Closing an energy window from both sides: four C–N π bonds of cyanogen with its C2–C3 bond stretched to 3.20 Å

Cyanogen (C₂N₂, SMILES N#CC#N, with its heavy atoms numbered from the left), with its C2–C3 bond stretched from 1.38 to 3.20 Å. It lies along z. Bond lengths in Å: N1–C2, C3–N4 1.15. We keep 8 electrons in 8 localized RHF/6-31G orbitals, and freeze the other 18. Filled in the mean field: 1 = πx(N1–C2), 2 = πy(N1–C2), 3 = πx(C3–N4), 4 = πy(C3–N4). Empty: 5 = πx*(N1–C2), 6 = πy*(N1–C2), 7 = πx*(C3–N4), 8 = πy*(C3–N4).

H = Σ h_pq E_pq + ½ Σ (pq|rs)(E_pq E_rs − δ_qr E_ps), where E_pq = a_p†a_q + b_p†b_q, and a and b annihilate up and down electrons. Our bounds are for this finite model, defined by these rounded integrals, with h_pq = h_qp, (pq|rs) = (qp|rs) = (rs|pq) and all others zero. Repulsion integrals under 2 were replaced by their mean field. All energies are in millihartree.
h11 = −2509, h22 = −2509, h33 = −2509, h44 = −2509, h55 = −2144, h66 = −2144, h77 = −2144, h88 = −2144, h13 = −2, h15 = −41, h17 = 1, h24 = −2, h26 = −41, h28 = 1, h35 = −1, h37 = 41, h46 = −1, h48 = 41, h57 = 8, h68 = 8
(11|11) = 529, (11|22) = 487, (11|33) = 119, (11|44) = 119, (11|55) = 531, (11|66) = 492, (11|77) = 124, (11|88) = 124, (22|22) = 529, (22|33) = 119, (22|44) = 119, (22|55) = 492, (22|66) = 531, (22|77) = 124, (22|88) = 124, (33|33) = 529, (33|44) = 487, (33|55) = 124, (33|66) = 124, (33|77) = 531, (33|88) = 492, (44|44) = 529, (44|55) = 124, (44|66) = 124, (44|77) = 492, (44|88) = 531, (55|55) = 555, (55|66) = 511, (55|77) = 130, (55|88) = 130, (66|66) = 555, (66|77) = 130, (66|88) = 130, (77|77) = 555, (77|88) = 511, (88|88) = 555
(12|12) = 21, (15|15) = 163, (16|16) = 16, (25|25) = 16, (26|26) = 163, (34|34) = 21, (37|37) = 163, (38|38) = 16, (47|47) = 16, (48|48) = 163, (56|56) = 22, (78|78) = 22
(11|15) = 39, (11|17) = −3, (11|26) = 35, (11|28) = −2, (11|35) = −2, (11|37) = 16, (11|46) = −2, (11|48) = 16, (22|15) = 35, (22|17) = −2, (22|26) = 39, (22|28) = −3, (22|35) = −2, (22|37) = 16, (22|46) = −2, (22|48) = 16, (33|15) = −16, (33|17) = 2, (33|26) = −16, (33|28) = 2, (33|35) = 3, (33|37) = −39, (33|46) = 2, (33|48) = −35, (44|15) = −16, (44|17) = 2, (44|26) = −16, (44|28) = 2, (44|35) = 2, (44|37) = −35, (44|46) = 3, (44|48) = −39, (55|15) = 22, (55|17) = −3, (55|26) = 21, (55|28) = −3, (55|35) = −2, (55|37) = 18, (55|46) = −2, (55|48) = 18, (66|15) = 21, (66|17) = −3, (66|26) = 22, (66|28) = −3, (66|35) = −2, (66|37) = 18, (66|46) = −2, (66|48) = 18, (77|15) = −18, (77|17) = 2, (77|26) = −18, (77|28) = 2, (77|35) = 3, (77|37) = −22, (77|46) = 3, (77|48) = −21, (88|15) = −18, (88|17) = 2, (88|26) = −18, (88|28) = 2, (88|35) = 3, (88|37) = −21, (88|46) = 3, (88|48) = −22
(12|16) = 2, (12|25) = 2, (12|56) = 20, (15|26) = 132, (15|37) = −4, (15|48) = −4, (16|25) = 16, (26|37) = −4, (26|48) = −4, (34|38) = −2, (34|47) = −2, (34|78) = 20, (37|48) = 132, (38|47) = 16

We want a narrow window on the energy E of the lowest singlet. Is the lower bound or the trial state more at fault? The variational 2-RDM (two-electron reduced density matrix) lower bound, or bootstrap, is a semidefinite program. Its unknowns are the one- and two-body moments (expectation values), and it minimizes ⟨H⟩ under conditions that the true state meets. The moments that it finds, the minimizer, need not be those of any state. They can be taken real, and averaged over spin rotations and the changes of orbitals' signs that leave H unchanged. We start with the sum rules ⟨N⟩ = 8, ⟨E_pq N⟩ = 8⟨E_pq⟩ and ⟨S²⟩ = 0, and with ⟨O†O⟩ ≥ 0 for every O that removes two electrons (the P condition), adds two (Q) or moves one (G). At each step we try further conditions, going on to larger ones, up to a limit, if none gains much. We shortlist them by their results, and from that list keep the cheapest that gains at least half as much as the best. We then try some larger trial states, and take the smallest that would gain more than that condition did. As if full CI were out of reach, we allow at most 1499 coefficients.

For orbital 1, say, α1 = a1†a1, β1 = b1†b1, α1′ = 1 − α1, n1 = E11, m1 = 2 − n1, S1 is its spin, and z1, s1 and d1 project on zero, single and double occupation. A configuration lists the number of electrons in each orbital. The upper bound comes from a cheap configuration-interaction (CI) trial state, here CI in the configurations 22220000, 11221100, 22110011, 02222000, 20220200, 22020020, 22200002, 20222000, 02220200, 22200020 and 22020002, at −12399.991. Its main configurations, with their weights rounded down, are 22220000 89.6%, 11221100 2.0%, 22110011 2.0%, 02222000 1.5%, 20220200 1.5%, 22020020 1.5%. We start from the minimizer's likeliest configuration, and add others, now and later, in order of their gains in perturbation theory. Numbers are computed in floating point unless they are called proved. Proved bounds are rounded outwards. Unproved energies and gains can be off by 1 in their last digit, as we round them so that they add up. Working uses the printed numbers, an expectation value given without working uses the unrounded moments, and a 0 may be a small number rounded.

Step 1. P, Q and G give −12423.940, which leaves a gap of 23.949. We show a few of the moments, rounded, in units of 10⁻⁴. We mostly pick ones that differ a lot from the trial state's, or that a test below depends on.
moment | meaning | trial state | minimizer
d7 | πx*(C3–N4) doubly occupied | 157 | 245
m1 | holes in πx(N1–C2) | 518 | 779
m2 | holes in πy(N1–C2) | 518 | 779
m3n7 | holes in πx(C3–N4) times electrons in πx*(C3–N4) | 819 | 1269
S4·S7 | spin correlation of πy(C3–N4) and πx*(C3–N4) | 44 | 79
E51E62 | electrons from πx(N1–C2) to πx*(N1–C2) and from πy(N1–C2) to πy*(N1–C2) | −2554 | −3293
E84E37 | electrons from πy(C3–N4) to πy*(C3–N4) and from πx*(C3–N4) to πx(C3–N4) | 669 | 980
Against the trial state, the minimizer changes the terms of H that move no electrons by +46.66. Among the others, it saves most on moving two electrons from πx(N1–C2) and πy(N1–C2) to πx*(N1–C2) and πy*(N1–C2) (−19.52), then two electrons from πx(C3–N4) and πy(C3–N4) to πx*(C3–N4) and πy*(C3–N4) (−19.52), then a pair from πx(N1–C2) to πx*(N1–C2) (−11.10).
With K = n5 + n6 + n7 + n8 electrons excited, ⟨K(K − 1)⟩/⟨K⟩ would be 1 for double excitations alone. It is 1.00 in the trial state and 1.19 in the minimizer, whose excitations come in larger bunches.

Erdahl's T1 condition is ⟨O†O + OO†⟩ ≥ 0 for any sum O of products of three annihilators. The three-body terms cancel. T2 is like T1, but for products of a creator followed by two annihilators. The negative eigenvalues of the whole T1 matrix, over spin orbitals, add up to −919 in those units, with most weight on products of the orbitals 156 (7%), 256 (7%), 378 (7%) and 478 (7%). Those of T2 add up to −4770, led by 1†26 (3%), 2†15 (3%), 3†48 (3%) and 4†37 (3%).

To find the numbered tests, we scan thousands of simple inequalities at the minimizer, and pick a few that it breaks, favouring short ones with a large estimated gain.

(1) W = 3 S3·S7 − 5 S4·S7 vanishes unless πx*(C3–N4) has an unpaired electron. If only orbital 3 has one too, W ≥ −9/4, and if only 4 has, W ≥ −5/4. If both have, W is −½ in the quartet and −3 or 4 in the doublets. So W ≥ −3 s7.
⟨3 s7 + 3 S3·S7 − 5 S4·S7⟩ = 3(288) + 3(−175) − 5(79) = −56, which is impossible. The trial state gives 0.

(2) This tests the amplitude for moving two electrons from πy(C3–N4) and πx*(C3–N4) to πx(C3–N4) and πy*(C3–N4) with the T1 operators u = b3a7a8, v = a4a7b7 and w = a3b7a8, writing (u,v) for ⟨u†v + vu†⟩.
(u,u) = ⟨β3α7α8 + β3′α7′α8′⟩ = ⟨½ m3 − ¼ m3n7 − ¼ m3n8 + ¼ n7n8 − ⅓ S3·S7 − ⅓ S3·S8 + ⅓ S7·S8⟩ = ½(779) − ¼(1269) − ¼(364) + ¼(349) − ⅓(−175) − ⅓(79) + ⅓(−119) ≈ 61
(v,v) = ⟨α4α7β7 + α4′α7′β7′⟩ = ⟨½ m4 + d7 − ½ m4n7⟩ = ½(779) + 245 − ½(364) = 452.5
(w,w) = ⟨α3β7α8 + α3′β7′α8′⟩ = ⟨½ m3 − ¼ m3n7 − ¼ m3n8 + ¼ n7n8 − ⅓ S3·S7 + ⅓ S3·S8 − ⅓ S7·S8⟩ = ½(779) − ¼(1269) − ¼(364) + ¼(349) − ⅓(−175) + ⅓(79) − ⅓(−119) ≈ 193
(u,v) = ⟨−a8†b3†b7a4⟩ = ⟨−⅙ E34E87 − ⅓ E84E37⟩ = −⅙(−837) − ⅓(980) ≈ −187
(u,w) = ⟨−a3†b7†b3a7⟩ = ⟨⅔ S3·S7⟩ = ⅔(−175) ≈ −117
(v,w) = ⟨−a3†a8†a7a4⟩ = ⟨−⅙ E34E87 + ⅙ E84E37⟩ = −⅙(−837) + ⅙(980) ≈ 303
For O = 6u + 3v − w, (O,O) = 36(61) + 9(452.5) + 193 + 36(−187) − 12(−117) − 6(303) = −684.5, which is impossible. The trial state gives 20.9.

T2′ extends T2 by letting each of its two squares add its own single annihilators, on any of the same orbitals, to O. Braces limit O to some orbitals. Three sets in braces give the orbitals for each of O's three factors. Doublet or quartet limits O to that spin. We can ask that a few orbitals have a positive reduced density matrix, with only the electron numbers and spins that the other orbitals can complete. Its higher moments are new unknowns, shared with any other condition on those orbitals.
A condition's cost is its number of Lagrange multipliers: one for an equation or inequality, and r(r + 1)/2 for each spin block with r rows, which makes 6304 for P, Q and G. Its least eigenvalue is that of its matrix at the current minimizer, in the moments' units, with a row for each distinct product of operators. Its gain is the rise in the bound when we add it and solve again. A density matrix has a row for each allowed state. Higher moments are chosen to make the least eigenvalue as large as possible, even where kept conditions share them.
To search for good orbitals for a type of condition, we estimate the gains of many choices, solve with up to three of the most promising, and list the best. Other candidates may just take the orbitals of a numbered test. In all we solve with 10 conditions, and list 7.
condition | cost | least eigenvalue | gain
T1 on {7}{3,4}{7,8} | 24 | −19 | 0.505
T1 on {3,4,7,8} | 220 | −21 | 0.895
quartet T2 on {1,2,5,6} | 300 | −19 | 0.897
density matrices of {2,5,6}, {3,4,7} and {3,7,8} | 315 | −1.4 | 0.571
(1) for every choice of orbitals | 336 | – | 0.062
T2′ on {3,4,7} | 606 | −22 | 0.195
T2 on {3,4,7}†{4,7}{3,7,8} | 681 | −23 | 0.892
We keep T1 on {7}{3,4}{7,8}, and the gap falls to 23.444.

We can also lower the upper bound. The trial state has 13 coefficients, one for each spin-adapted configuration, and we try some with more.
trial state | coefficients | fall in energy
the same CI with 00222200 and 22000022 added | 15 | 6.416
the same CI with 00222200, 22000022, 11111111, 11021120, 02112011, 20110211 and 11201102 added | 37 | 13.651
CISD (up to two electrons moved from 22220000) | 153 | 0.301
multireference CISD (up to two electrons moved from 22220000 or 11221100) | 508 | 8.247
We move to the same CI with 00222200 and 22000022 added, at −12406.407, and the gap falls to 17.028.

Step 2.
moment | meaning | trial state | minimizer
n5 | electrons in πx*(N1–C2) | 589 | 779
n6 | electrons in πy*(N1–C2) | 589 | 779
m3n7 | holes in πx(C3–N4) times electrons in πx*(C3–N4) | 946 | 1223
m4n7 | holes in πy(C3–N4) times electrons in πx*(C3–N4) | 303 | 358
E51E62 | electrons from πx(N1–C2) to πx*(N1–C2) and from πy(N1–C2) to πy*(N1–C2) | −2747 | −3293

The negative eigenvalues of T1 add up to −1151, led by 156 (8%), 347 (7%), 256 (7%) and 126 (7%). Those of T2 add up to −5081, led by 2†15 (3%), 1†26 (3%), 6†26 (2%) and 5†15 (2%).

(3) An odd number of electrons in πx(C3–N4), πy(C3–N4) and πx*(C3–N4) leaves a net spin. With Y = m3 + m4 − n7 − 1 and T = S3 + S4 + S7, Y + 2Tz is odd, so its square is at least 1, and averaging over rotations gives 3Y² + 4T² ≥ 3.
⟨Y²⟩ = ⟨1 − m3 − m4 + 3 n7 + 2 z3 + 2 z4 + 2 d7 + 2 m3m4 − 2 m3n7 − 2 m4n7⟩ = 10000 − 759 − 767 + 3(756) + 2(234) + 2(242) + 2(239) + 2(328) − 2(1223) − 2(358) = 9666
⟨T²⟩ = ⟨¾ s3 + ¾ s4 + ¾ s7 + 2 S3·S4 + 2 S3·S7 + 2 S4·S7⟩ = ¾(291) + ¾(283) + ¾(278) + 2(−110) + 2(−181) + 2(69) = 195
⟨3Y² + 4T² − 3⟩ = 3(9666) + 4(195) − 30000 = −222, which is impossible. The trial state gives 0.

(4) This tests the amplitude for moving two electrons from πx(C3–N4) and πx*(C3–N4) to πy(C3–N4) and πy*(C3–N4) with the T2 operators u = b8†a3a7 and v = b8†a4a8.
(u,u) = ⟨α3α7β8′ + α3′α7′β8⟩ = ⟨½ n7 − ¼ m3n7 + ¼ m3n8 − ¼ n7n8 + ⅓ S3·S7 + ⅓ S3·S8 + ⅓ S7·S8⟩ = ½(756) − ¼(1223) + ¼(351) − ¼(370) + ⅓(−181) + ⅓(71) + ⅓(−100) = −2.5, which is already impossible
(v,v) = ⟨α4α8β8′ + α4′α8′β8⟩ = ⟨½ n8 − d8 + ⅔ S4·S8⟩ = ½(768) − 238 + ⅔(−177) = 28
(u,v) = ⟨a4†a8†a7a3⟩ = ⟨⅙ E43E87 − ⅙ E83E47⟩ = ⅙(−98) − ⅙(−20) = −13
For O = 2u + v, (O,O) = 4(−2.5) + 28 + 4(−13) = −34, which is impossible. The trial state gives 1.5.

We solve with 10 conditions, and list 8.
condition | cost | least eigenvalue | gain
(3) for every choice of orbitals | 56 | – | 0.186
density matrix of {3,4,7} | 105 | −0.63 | 0.203
doublet T1 on {2,6}{1,2,5}{1,2,6} | 136 | −21 | 0.844
T1 on {1,2,5,6} | 220 | −24 | 0.896
quartet T2 on {1,2,5,6} | 300 | −21 | 0.892
density matrices of {1,2,5}, {1,2,6}, {1,5,6} and {3,7,8} | 420 | −1.4 | 0.736
T2 on {1,5,6}†{2,6}{1,2,5,6} | 786 | −28 | 1.111
density matrix of {3,4,7,8} | 945 | −0.55 | 2.440
We keep the density matrix of {3,4,7,8}, and the gap falls to 14.588.

trial state | coefficients | fall in energy
the same CI with 11111111, 11021120, 02112011, 20110211 and 11201102 added | 37 | 7.235
CI with no singly occupied orbital (DOCI) | 70 | −42.147
CI with a fixed number of electrons in each group of orbitals (2 in {1,5}, 2 in {2,6}, 2 in {3,7}, 2 in {4,8}) | 150 | 9.813
CISDTQ (up to four electrons moved from 22220000) | 1195 | 10.258
We move to the same CI with 11111111, 11021120, 02112011, 20110211 and 11201102 added, at −12413.642, and the gap falls to 7.353.

Step 3.
moment | meaning | trial state | minimizer
n5 | electrons in πx*(N1–C2) | 663 | 780
n6 | electrons in πy*(N1–C2) | 663 | 780
m1n5 | holes in πx(N1–C2) times electrons in πx*(N1–C2) | 1050 | 1271
m2n6 | holes in πy(N1–C2) times electrons in πy*(N1–C2) | 1050 | 1271
E51² | a pair from πx(N1–C2) to πx*(N1–C2) | −2642 | −3030
Against the trial state, the minimizer changes the terms of H that move no electrons by +14.24. Among the others, it saves most on moving a pair from πx(N1–C2) to πx*(N1–C2) (−6.33), then a pair from πy(N1–C2) to πy*(N1–C2) (−6.33), then two electrons from πx(N1–C2) and πy(N1–C2) to πx*(N1–C2) and πy*(N1–C2) (−6.18).

The negative eigenvalues of T1 add up to −1660, led by 347 (6%), 348 (6%), 125 (6%) and 126 (6%). Those of T2 add up to −7246, led by 1†26 (2%), 2†15 (2%), 5†26 (2%) and 6†15 (2%).

(5) This tests the amplitude for moving two electrons from πx(N1–C2) and πx*(N1–C2) to πy(N1–C2) and πy*(N1–C2) with the T1 operators u = a1a5b6, v = b1a5a6 and w = a2a6b6.
(u,u) = ⟨α1α5β6 + α1′α5′β6′⟩ = ⟨½ m1 − ¼ m1n5 − ¼ m1n6 + ¼ n5n6 + ⅓ S1·S5 − ⅓ S1·S6 − ⅓ S5·S6⟩ = 25
(v,v) = ⟨β1α5α6 + β1′α5′α6′⟩ = ⟨½ m1 − ¼ m1n5 − ¼ m1n6 + ¼ n5n6 − ⅓ S1·S5 − ⅓ S1·S6 + ⅓ S5·S6⟩ = 63
(w,w) = ⟨α2α6β6 + α2′α6′β6′⟩ = ⟨½ m2 + d6 − ½ m2n6⟩ = 0
(u,v) = ⟨−a1†b6†b1a6⟩ = ⟨⅔ S1·S6⟩ = 53
(u,w) = ⟨a2†a6†a5a1⟩ = ⟨⅙ E21E65 − ⅙ E61E25⟩ = −14
(v,w) = ⟨a2†b6†b1a5⟩ = ⟨⅙ E21E65 + ⅓ E61E25⟩ = −25
For O = u − v − w, (O,O) = 25 + 63 + 0 − 2(53) − 2(−14) + 2(−25) = −40, which is impossible. The trial state gives 3.5.

(6) This tests the amplitude for moving two electrons from πy(N1–C2) and πx*(N1–C2) to πx(N1–C2) and πy*(N1–C2) with the T2 operators u = b2†a1b5, v = b6†a5b5 and w = b1†a2b5.
(u,u) = ⟨α1β2′β5 + α1′β2β5′⟩ = ⟨½ m1 − ¼ m1m2 − ¼ m1n5 + ¼ m2n5 + ⅓ S1·S2 − ⅓ S1·S5 − ⅓ S2·S5⟩ = 62
(v,v) = ⟨α5β5β6′ + α5′β5′β6⟩ = ⟨½ n6 + d5 − ½ n5n6⟩ = 456
(w,w) = ⟨β1′α2β5 + β1α2′β5′⟩ = ⟨½ m2 − ¼ m1m2 + ¼ m1n5 − ¼ m2n5 + ⅓ S1·S2 − ⅓ S1·S5 − ⅓ S2·S5⟩ = 514
(u,v) = ⟨−a1†b6†b2a5⟩ = ⟨−⅙ E12E65 − ⅓ E62E15⟩ = −188
(u,w) = ⟨−a2†b2†b1a1⟩ = ⟨−½ E21²⟩ = −53
(v,w) = ⟨−a2†b6†b1a5⟩ = ⟨−⅙ E21E65 − ⅓ E61E25⟩ = 25
For O = 13u + 5v + w, (O,O) = 169(62) + 25(456) + 514 + 130(−188) + 26(−53) + 10(25) = −3176, which is impossible. The trial state gives 1596.

We solve with 15 conditions, and list 9. From a long list like this one we also drop some at random, but never the best of all.
condition | cost | least eigenvalue | gain
(5) alone | 1 | – | 0.159
(6) with any coefficients | 6 | −16 | 0.149
doublet T1 on {2,5}{1,2,6}{1,5,6} | 171 | −20 | 0.880
T1 on {1,2,5,6} | 220 | −20 | 0.882
density matrices of {1,2,5}, {1,2,6}, {1,5,6} and {2,5,6} | 420 | −1.3 | 0.478
T2 on {1,5,6}†{2,6}{1,2,5,6} | 786 | −27 | 1.221
T2 on {2,5,6}†{1,5,6}{1,2,5,6} | 1206 | −28 | 1.333
density matrices of {1,2,4,5} and {1,2,5,6} | 1890 | −0.73 | 2.550
T1 on {1,2,4,5,6,8} | 2695 | −29 | 0.905
We keep T2 on {2,5,6}†{1,5,6}{1,2,5,6}, and the gap falls to 6.020.

trial state | coefficients | fall in energy
the same CI with 02022020, 20020220, 02202002 and 20200202 added | 41 | 2.417
CI with a fixed number of electrons in each group of orbitals (2 in {1,5}, 2 in {2,6}, 2 in {3,7}, 2 in {4,8}) | 150 | 2.578
CISDT (up to three electrons moved from 22220000) | 569 | −13.245
CISDTQ (up to four electrons moved from 22220000) | 1195 | 3.023
We move to the same CI with 02022020, 20020220, 02202002 and 20200202 added, at −12416.059, and the gap falls to 3.603.

Step 4.
moment | meaning | trial state | minimizer
m1n5 | holes in πx(N1–C2) times electrons in πx*(N1–C2) | 1120 | 1190
m2n5 | holes in πy(N1–C2) times electrons in πx*(N1–C2) | 339 | 364
n5n8 | electrons in πx*(N1–C2) times electrons in πy*(C3–N4) | 39 | 140
S3·S5 | spin correlation of πx(C3–N4) and πx*(N1–C2) | 0 | −28
E51E62 | electrons from πx(N1–C2) to πx*(N1–C2) and from πy(N1–C2) to πy*(N1–C2) | −2975 | −3220

The negative eigenvalues of T1 add up to −1586, led by 348 (7%), 347 (7%), 478 (5%) and 126 (5%). Those of T2 add up to −6589, led by 8†37 (2%), 7†48 (2%), 8†48 (2%) and 7†37 (2%).

(7) An odd number of electrons in πx(N1–C2), πy(N1–C2) and πx*(N1–C2) leaves a net spin. With Y = m1 + m2 − n5 − 1 and T = S1 + S2 + S5, Y + 2Tz is odd, so 3Y² + 4T² ≥ 3.
⟨Y²⟩ = ⟨1 − m1 − m2 + 3 n5 + 2 z1 + 2 z2 + 2 d5 + 2 m1m2 − 2 m1n5 − 2 m2n5⟩ = 10000 − 746 − 744 + 3(755) + 2(239) + 2(229) + 2(234) + 2(315) − 2(1190) − 2(364) = 9701
⟨T²⟩ = ⟨¾ s1 + ¾ s2 + ¾ s5 + 2 S1·S2 + 2 S1·S5 + 2 S2·S5⟩ = ¾(269) + ¾(286) + ¾(287) + 2(−96) + 2(−174) + 2(60) = 211.5
⟨3Y² + 4T² − 3⟩ = 3(9701) + 4(211.5) − 30000 = −51, which is impossible. The trial state gives 0.

We solve with 10 conditions, and list 7.
condition | cost | least eigenvalue | gain
(7) alone | 1 | – | 0.018
(7) for every choice of orbitals | 56 | – | 0.025
T1 on {1,2,5,6,7} | 875 | −26 | 0.078
quartet T2 on {1,2,5,6,7} | 1275 | −23 | 0.051
density matrices of {1,2,4,5} and {1,2,5,6} | 1890 | −0.37 | 1.217
density matrices of {1,2,5,6} and {3,4,5,7} | 1890 | −0.37 | 1.248
doublet T1 on {4,5,6}{1,2,3,4,7}{1,2,3,4,8} | 4656 | −39 | 0.099
We keep the density matrices of {1,2,5,6} and {3,4,5,7}, and the gap falls to 2.355.

trial state | coefficients | fall in energy
the same CI with 00112211, 11001122, 00022220, 00202202, 02002022 and 20000222 added | 49 | 0.844
the same CI with 00112211, 11001122, 00022220, 00202202, 02002022, 20000222, 12221000, 21220100, 22120010 and 22210001 added | 53 | 1.097
CI with at most two singly occupied orbitals | 630 | −51.558
CISDTQ (up to four electrons moved from 22220000) | 1195 | 0.606
The condition gained more, so the trial state stays.

Step 5.
moment | meaning | trial state | minimizer
m3n6 | holes in πx(C3–N4) times electrons in πy*(N1–C2) | 39 | 175
m4n8 | holes in πy(C3–N4) times electrons in πy*(C3–N4) | 1120 | 1156
n6n7 | electrons in πy*(N1–C2) times electrons in πx*(C3–N4) | 39 | 192
E64m3 | an electron from πy(C3–N4) to πy*(N1–C2), times holes in πx(C3–N4) | 0 | −273
E51E62 | electrons from πx(N1–C2) to πx*(N1–C2) and from πy(N1–C2) to πy*(N1–C2) | −2975 | −3053
Against the trial state, the minimizer changes the terms of H that move no electrons by +5.04. Among the others, it saves most on moving two electrons from πx(N1–C2) and πy(N1–C2) to πx*(N1–C2) and πy*(N1–C2) (−2.03), then two electrons from πx(C3–N4) and πy(C3–N4) to πx*(C3–N4) and πy*(C3–N4) (−1.92), then a pair from πx(C3–N4) to πx*(C3–N4) (−0.64).
⟨K(K − 1)⟩/⟨K⟩ is 1.43, against 1.22 in the trial state.

The negative eigenvalues of T1 add up to −1592, led by 348 (8%), 125 (7%), 126 (6%) and 256 (4%). Those of T2 add up to −6751, led by 4†34 (2%), 6†26 (2%), 7†48 (2%) and 5†26 (2%).

(8) This tests the amplitude for moving an electron from πy(C3–N4) to πy*(N1–C2) with the T1 operators u = a3a4a8 and v = a3a6a8.
(u,u) = ⟨α3α4α8 + α3′α4′α8′⟩ = ⟨½ n8 + ¼ m3m4 − ¼ m3n8 − ¼ m4n8 + ⅓ S3·S4 + ⅓ S3·S8 + ⅓ S4·S8⟩ = 0
(v,v) = ⟨α3α6α8 + α3′α6′α8′⟩ = ⟨½ m3 − ¼ m3n6 − ¼ m3n8 + ¼ n6n8 + ⅓ S3·S6 + ⅓ S3·S8 + ⅓ S6·S8⟩ = 282
(u,v) = ⟨−a6†a4α3′ + a6†a4α8⟩ = ⟨−⅙ E64m3 + ⅙ E64n8 − ⅙ E63E34 − ⅙ E84E68⟩ = 60
For O = 7u − v, (O,O) = 49(0) + 282 − 14(60) = −558, which is impossible. The trial state gives 279.

We solve with 17 conditions, and list 9.
condition | cost | least eigenvalue | gain
T1 on {3}{8}{4,6} | 13 | −17 | 0.023
T1 on {3,4,6,8} | 220 | −17 | 0.025
density matrices of {1,4,5}, {2,6,7}, {2,6,8} and {4,6,7} | 420 | −0.81 | 0.038
density matrices of {1,2,4,5} and {1,2,5,6} | 1890 | −0.24 | 0.003
T2 on {1,2,3,4,6,7,8}†{3,7,8}{4,6,7} | 8736 | −49 | 0.064
T1 on {1,3,5,6,7}{1,3,4,5,6,7}{2,3,4,5,6,7,8} | 11145 | −35 | 0.117
doublet T1 | 14196 | −39 | 0.124
all of T1 | 15792 | −39 | 0.125
T2′ on {1,2,4,5,6,8}†{1,2,3,7}{1,3,4,5,6,7} | 37261 | −54 | 0.134
The last addition has cut the gain of the density matrices of {1,2,4,5} and {1,2,5,6} from 1.217 to 0.003. We keep T1 on {1,3,5,6,7}{1,3,4,5,6,7}{2,3,4,5,6,7,8}, and the gap falls to 2.238.

trial state | coefficients | fall in energy
the same CI with 00112211, 11001122, 00022220, 00202202, 02002022 and 20000222 added | 49 | 0.844
the same CI with 00112211, 11001122, 00022220, 00202202, 02002022, 20000222, 12221000, 21220100, 22120010 and 22210001 added | 53 | 1.097
CI with a fixed number of electrons in each group of orbitals (2 in {1,5}, 2 in {2,6}, 2 in {3,7}, 2 in {4,8}) | 150 | 0.161
CISDTQ (up to four electrons moved from 22220000) | 1195 | 0.606
We move to the same CI with 00112211, 11001122, 00022220, 00202202, 02002022 and 20000222 added, at −12416.903, and the gap falls to 1.394.

We stop here, as the conditions' gains have become small next to their total so far.

These five additions cost 15210. Leaving out each addition in turn would lose 0.000, 1.654, 0.000, 1.182 and 0.117. So T2 on {2,5,6}†{1,5,6}{1,2,5,6}, for one, could now be dropped. For comparison, with the last trial state, P, Q and G would leave 5.171 with all of T1 at a cost of 15792, or 2.577 with all of T2′ at a cost of 164856.

For the conditions that we kept, the Lagrange multipliers write H as a constant plus terms with nonnegative expectation values (a sum-of-squares certificate, too long to print). Rounding them and the trial state, checking in exact arithmetic and rounding the result outwards proves −12418.297 ≤ E ≤ −12416.902.
Evaluating the certificate in the trial state shows where the remaining gap is, rounded so as to add up: 0.008 in P, 0.001 in Q, 0.843 in G, 0.201 in the density matrix of {3,4,7,8}, 0.287 in the density matrices of {1,2,5,6} and {3,4,5,7} and 0.054 in T1 on {1,3,5,6,7}{1,3,4,5,6,7}{2,3,4,5,6,7,8}. The other conditions have under 0.001 each. Full CI, which is affordable here, gives −12417.556, so 0.653 of the gap is the trial state's own error.